Bottom of the lowest band, from local energies, in a hexagonal lattice with space group P6̄m2

A particle in the infinite continuum has H = −∇² + V, where

V = −0.4 C₁ + 0.3 C₂
C₁ = cos z
C₂ = [sin x − sin y − sin(x − y)] cos z

The coordinates are the phases bᵢ·r of the cell's reciprocal basis, so ∇² = ∂x² + ∂x∂y + ∂y² + 1.5∂z², with energies in units of ħ²b₁²/2m. Reciprocal vectors G = (h, j, l) have integer entries, and |G|² = h² + hj + j² + 1.5l². Bound the least energy E₀, which is measured from V's mean.

Bounds and percentage ranges are rounded outwards (lower limits down, upper ones up). Percentages come from the printed numbers.

Term by term V ≥ −(0.4×1 + 0.3×3) = −1.3, and subdividing the cell proves V ≥ v = −1.18. To improve on E₀ ≥ −1.18, write H = (∇ + ∇S)†·(∇ + ∇S) + ε, with S real and periodic. Here ε = V + ∇²S − |∇S|² is the local energy of exp(−S). The first term is nonnegative and annihilates exp(−S), so min ε ≤ E₀ ≤ max ε (Barta).

Build S from C₁ and C₂. Each symmetrized wave C below has −∇²C = tC, so its coefficient in ∇Cᵢ·∇Cⱼ is that in CᵢCⱼ times (tᵢ + tⱼ − t)/2.

wave | t | size at most
C₁ | 1.5 | 1
C₂ | 2.5 | 3
C₃ = cos x + cos y + cos(x − y) | 1 | 3
C₄ = sin x − sin y − sin(x − y) | 1 | 3
C₅ = cos(2x − y) + cos(x − 2y) + cos(x + y) | 3 | 3
C₆ = cos 2x + cos 2y + cos(2x − 2y) | 4 | 3
C₇ = cos 2z | 6 | 1
C₈ = [cos x + cos y + cos(x − y)] cos 2z | 7 | 3
C₉ = [sin x − sin y − sin(x − y)] cos 2z | 7 | 3
C₁₀ = [cos(2x − y) + cos(x − 2y) + cos(x + y)] cos 2z | 9 | 3
C₁₁ = [cos 2x + cos 2y + cos(2x − 2y)] cos 2z | 10 | 3

C₁² = 1/2 + (1/2) C₇, so |∇C₁|² = 3/4 − (3/4) C₇
C₁C₂ = (1/2) C₄ + (1/2) C₉, so ∇C₁·∇C₂ = (3/4) C₄ − (3/4) C₉
C₂² = 3/4 − (1/2) C₃ + (1/2) C₅ − (1/4) C₆ + (3/4) C₇ − (1/2) C₈ + (1/2) C₁₀ − (1/4) C₁₁, so |∇C₂|² = 15/8 − C₃ + (1/2) C₅ − (1/8) C₆ − (3/8) C₇ + (1/2) C₈ − C₁₀ + (5/8) C₁₁

For S = s₁C₁ + s₂C₂, ε has mean −0.75 s₁² − 1.875 s₂², and its terms include C₁ times −0.4 − 1.5 s₁ and C₂ times 0.3 − 2.5 s₂.

The coefficients −4/15 and 0.12 would make ∇²S cancel V. Tuned for a term-by-term estimate, S = −0.14 C₁ + 0.12 C₂ gives
ε = −0.0417 − 0.19 C₁ + 0.0144 C₃ + 0.0252 C₄ − 0.0072 C₅ + 0.0018 C₆ + 0.0201 C₇ − 0.0072 C₈ − 0.0252 C₉ + 0.0144 C₁₀ − 0.009 C₁₁.
The waves add up to at most 0.52330 in size, so E₀ ≥ −0.5650.

Tuned for the true minimum, S = −0.099 C₁ + 0.12 C₂ gives
ε = −0.03435075 − 0.2515 C₁ + 0.0144 C₃ + 0.01782 C₄ − 0.0072 C₅ + 0.0018 C₆ + 0.01275075 C₇ − 0.0072 C₈ − 0.01782 C₉ + 0.0144 C₁₀ − 0.009 C₁₁.
At (0, π, 0), ε ≈ −0.3091, and subdivision proves −0.3156 ≤ ε ≤ 0.252 everywhere.

Since min ε is concave in S, it can be maximized numerically, and then proved by subdivision. The listed waves join S in order of their terms' sizes in the last ε above. The shortfall is measured from the upper end of −0.08434 ≤ E₀ ≤ −0.08433, which Ritz's method and a Schur complement give in 790 fully symmetric functions (the ground state is positive, so it has that symmetry).

waves in S | rounded coefficients of C₁, C₂ | E₀ ≥ | relative shortfall | time
C₁ and C₂ | −0.099, 0.12 | −0.3147 | 273% | 48 ms
+ C₄, C₉ | −0.20, 0.10 | −0.1862 | 121% | 85 ms
+ C₃, C₁₀, C₁₁ | −0.24, 0.11 | −0.1297 | 54% | 0.6 s
+ C₅, C₆, C₇, C₈ | −0.26, 0.11 | −0.1067 | 27% | 1.5 s
+ 11 more from the previous row's ε | −0.27, 0.12 | −0.0889 | 5.4% | 0.7 s

The dual of the first row minimizes the energy over densities subject only to the uncertainty relation ⟨−∇²⟩ ≥ (9/16) ⟨C₁⟩²/⟨3/4 − (3/4) C₇⟩ and those for other mixtures of C₁ and C₂. These means are uncertified:

mean of | relaxed density | ground state
C₁ | 0.55 | 0.27
C₂ | −0.92 | −0.22
−∇² | 0.18 | 0.092

Second-order perturbation theory gives −0.4²×(1/2)/1.5 − 0.3²×(3/4)/2.5 ≈ −0.08033, which is provably too high, by 4.7% to 4.8% of |E₀|.